Temple's bound with a proved gap for a C₈H₈ non-Kekulé diradical with one triangle in the Hubbard model

The molecule is C₈H₈, with the SMILES [CH2]C(=C)C([CH2])=C1C=C1. Its eight carbons, numbered in that order, have one π orbital each, and the eight bonds are 1–2–3, 4–5, 6–7–8, 2–4, 4–6 and 6–8. The Hamiltonian is H = −t Σ hᵢⱼ + U Σ nᵢ↑nᵢ↓, where hᵢⱼ = Σσ (c†ᵢσ cⱼσ + h.c.) hops along a bond. Here t = 1 and U = 0.5, so energies are in units of t.

With eight π electrons and total spin 0, this finite lattice model has 1,764 multiplets, with energies E₀ ≤ E₁ ≤ …. We bound E₀ from both sides, using only products of the Hamiltonian with vectors.

Bounds are rounded outwards: lower ones (including Temple's ρ) down, and upper ones (the mean energies) up. Differences and percentages come from the printed numbers.

Temple's inequality says that a state with mean energy m and variance σ² gives E₀ ≥ m − σ²/(ρ − m), provided that m < ρ ≤ E₁. It follows from ⟨(H − E₀)(H − ρ)⟩ ≥ 0. A Ritz value for E₁ is an upper bound, so it can't serve as ρ. But the repulsion is positive, so no level Eⱼ falls as U grows, and at U = 0 all are known. The Hückel levels are −2.3278, −1.6942, −0.7897, 0, 0.5017, 1, 1.2320 and 2.0779. Listing their occupations from the lowest up, the free singlets begin:

level | occupations | energy
E₀ | 2222 | −9.6234
E₁ | 22211 | −9.1217
E₂ | 222101 | −8.6234
E₃ | 22202 | −8.6200
E₄ | 2221001 | −8.3914
E₅ | 22121 | −8.3320
E₆ | 222011 | −8.1217
E₇ | 2220101 | −7.8897

The free E₁ gives ρ = −9.122, but at U = 0.5 the best trial state has m = −8.5600518, which is above it. So start from E₇ ≥ −7.890 and raise U in steps, with the start and the steps planned from the numerical low spectrum up to the final U. Eⱼ ≥ x means that at most j levels lie below x, so finding i of them in a window under x leaves at most j − i below the window, there and at all larger U. Residuals verify each value to 10⁻⁴ (0.02 s in all, without the planning).

U | known | eigenvalues found below that | conclusion
0.1 | E₇ ≥ −7.890 | −7.9142 | E₆ ≥ −7.915
0.15 | E₆ ≥ −7.915 | −7.9863, −8.0791 | E₄ ≥ −8.080
0.2 | E₄ ≥ −8.080 | −8.1720 | E₃ ≥ −8.173
0.25 | E₃ ≥ −8.173 | −8.1852 | E₂ ≥ −8.186
0.5 | E₂ ≥ −8.186 | −8.2062 | E₁ ≥ −8.207

So ρ = −8.207 is valid at U = 0.5, whereas such a chain from E₄ or E₆ is estimated to end near −8.56 or −8.47. The trial states are Lanczos vectors grown from the free ground singlet, which has Σ⟨nᵢ↑nᵢ↓⟩ = 2×0.565 + 0.249 + 0.264 + 0.185 + 0.131 + 2×0.120 = 2.199, and so m ≈ −9.6234 + 0.5×2.199. The tridiagonal matrix begins with −8.52, −3.19, −3.50, −0.79, 0.67 on its diagonal and 0.40, 1.93, 2.54, 3.63 beside it. Lehmann's bound is Temple's for the vector of the same Krylov space that makes it highest. Widths are shares of the 0.0371 that m gains in all.

Lanczos steps | m ≥ E₀ | σ² | ρ − m | Temple | width | Lehmann | width
0 | −8.523 | 0.160 | 0.316 | −9.03 | 1367% | −9.03 | 1367%
1 | −8.5537 | 0.0206 | 0.3467 | −8.614 | 163% | −8.607 | 144%
2 | −8.5584 | 0.00699 | 0.3514 | −8.579 | 56% | −8.573 | 39%
3 | −8.55953 | 0.00232 | 0.35253 | −8.5662 | 18% | −8.5639 | 12%
4 | −8.5598 | 0.000680 | 0.3528 | −8.5618 | 5.4% | −8.5612 | 3.8%
6 | −8.56002 | 0.000128 | 0.35302 | −8.56039 | 1.0% | −8.56023 | 0.57%
8 | −8.560047 | 0.000021 | 0.353047 | −8.560107 | 0.16% | −8.560081 | 0.092%
10 | −8.5600518 | 0.0000038 | 0.3530518 | −8.560063 | 0.030% | −8.560058 | 0.017%

Taking E₀ ≈ −8.5600518, after one step the upper bound is off by 0.0064 and Temple's by 0.054. The inequality allows the admixed states to sit at ρ, 0.353 above E₀, while their typical excitation energy σ²/(m − E₀) is 0.0206/0.0064 ≈ 3.2. Temple's last bound is −8.560063, and Lehmann's best gives −8.560058 ≤ E₀ ≤ −8.5600518. This singlet is nondegenerate, with the next at least 0.3530518 higher.